2 + 3 unequal charges on the sphere S² with the Coulomb repulsion 1/r

5 classical particles lie on the unit sphere in ℝ³: 2 of kind A with charge q = 1 and 3 of kind B with charge q = 10. A pair at chord distance r has the energy qq′ times 1/r. Enclose the lowest total energy E₀.

Bounds are rounded outwards (lower ones down, upper ones up). Gaps come from the printed bounds.

With t = x·y = 1 − r²/2, two unit charges have f(t) = 1/(2 − 2t)^(1/2). The zonal polynomials of S² are P₁ = t, P₂ = (3t² − 1)/2, P₃ = (5t³ − 3t)/2, P₄ = (35t⁴ − 30t² + 3)/8, … By the addition theorem, Σ_ij z_i z_j P_k(t_ij) ≥ 0 for any weights z.

First take z = q. Then any h = Σ c_k P_k ≤ f with c₁, c₂, … ≥ 0 gives E₀ ≥ [1024c₀ − 302h(1)]/2, as Σq = 32 and Σq² = 302. That is the Delsarte–Yudin problem for M = 512/151 ≈ 3.391 equal particles. If their low multipoles vanished, a particle's partners would have Σ t^j = M⟨t^j⟩ − 1, with the uniform average ⟨t^j⟩, that is −1, 0.1302, … The best h of degree m touches f at the nodes t of their Gauss or Radau rule, with weights w, and proves 151 Σ w f. The table uses the unrounded t and w.
m | t (w) | f(t) | lower bound
1 | −0.418 (2.39) | 0.5938 | 214.34

A single h touches f at the same t for all pairs, whatever their charges. Instead give pairs of the kinds a and b their own h_ab = c_ab + Σ G_k[a, b] P_k ≤ f. If the matrices G_k are positive semidefinite, each multipole term T_k = ½ Σ_ij q_i q_j G_k[a_i, a_j] P_k(t_ij) is nonnegative, and E is a constant plus Σ_pairs qq′(f − h_ab) + Σ T_k. A certificate of degree 2, checked in interval arithmetic, is
h_AA = 0.7308 + 0.618 P₁ + 0.386 P₂
h_AB = 0.7326 + 0.354 P₁ + 0.051 P₂
h_BB = 0.6797 + 0.203 P₁ + 0.007 P₂
The G_k pass an exact positivity test, with determinants 0.00014, 0.00010. The constant is qq′c_ab for each pair, less ½q² Σ_k G_k[a, a] for each particle:
E₀ ≥ 1 × 0.7308 + 60 × 0.7326 + 300 × 0.6797 − 1 × 1.004 − 150 × 0.21 = 216.0928.

Semidefinite programs give the best certificates. The middle columns are the dual optimum's nearest shell with at least 0.05 partners, as t (partners), and are uncertified.
degree | A around A | A around B | B around B | lower bound | seconds
1 | 0.234 (1) | −0.068 (2) | −0.489 (2) | 215.719 | 0.05
2 | −1 (1) | 0 (2) | −0.5 (2) | 216.1314 | 0.07

The best of 800 numerical descents (point group D3h) has its nearest pairs in these ranges (up to four in a row).
pairs | t (partners) | energy of all such pairs
A around A | −1 (1) | 0.5000
A around B | 0 (2) | 42.4264
B around B | −0.5 (2) | 173.2051
So 216.1314 ≤ E₀ ≤ 216.1315. Relative to the correlation energy (the 144.9 saved over random positions), the gap is 1.2% with a single h of degree 1, and with matrices 0.28% at degree 1 and under 0.0001% at 2.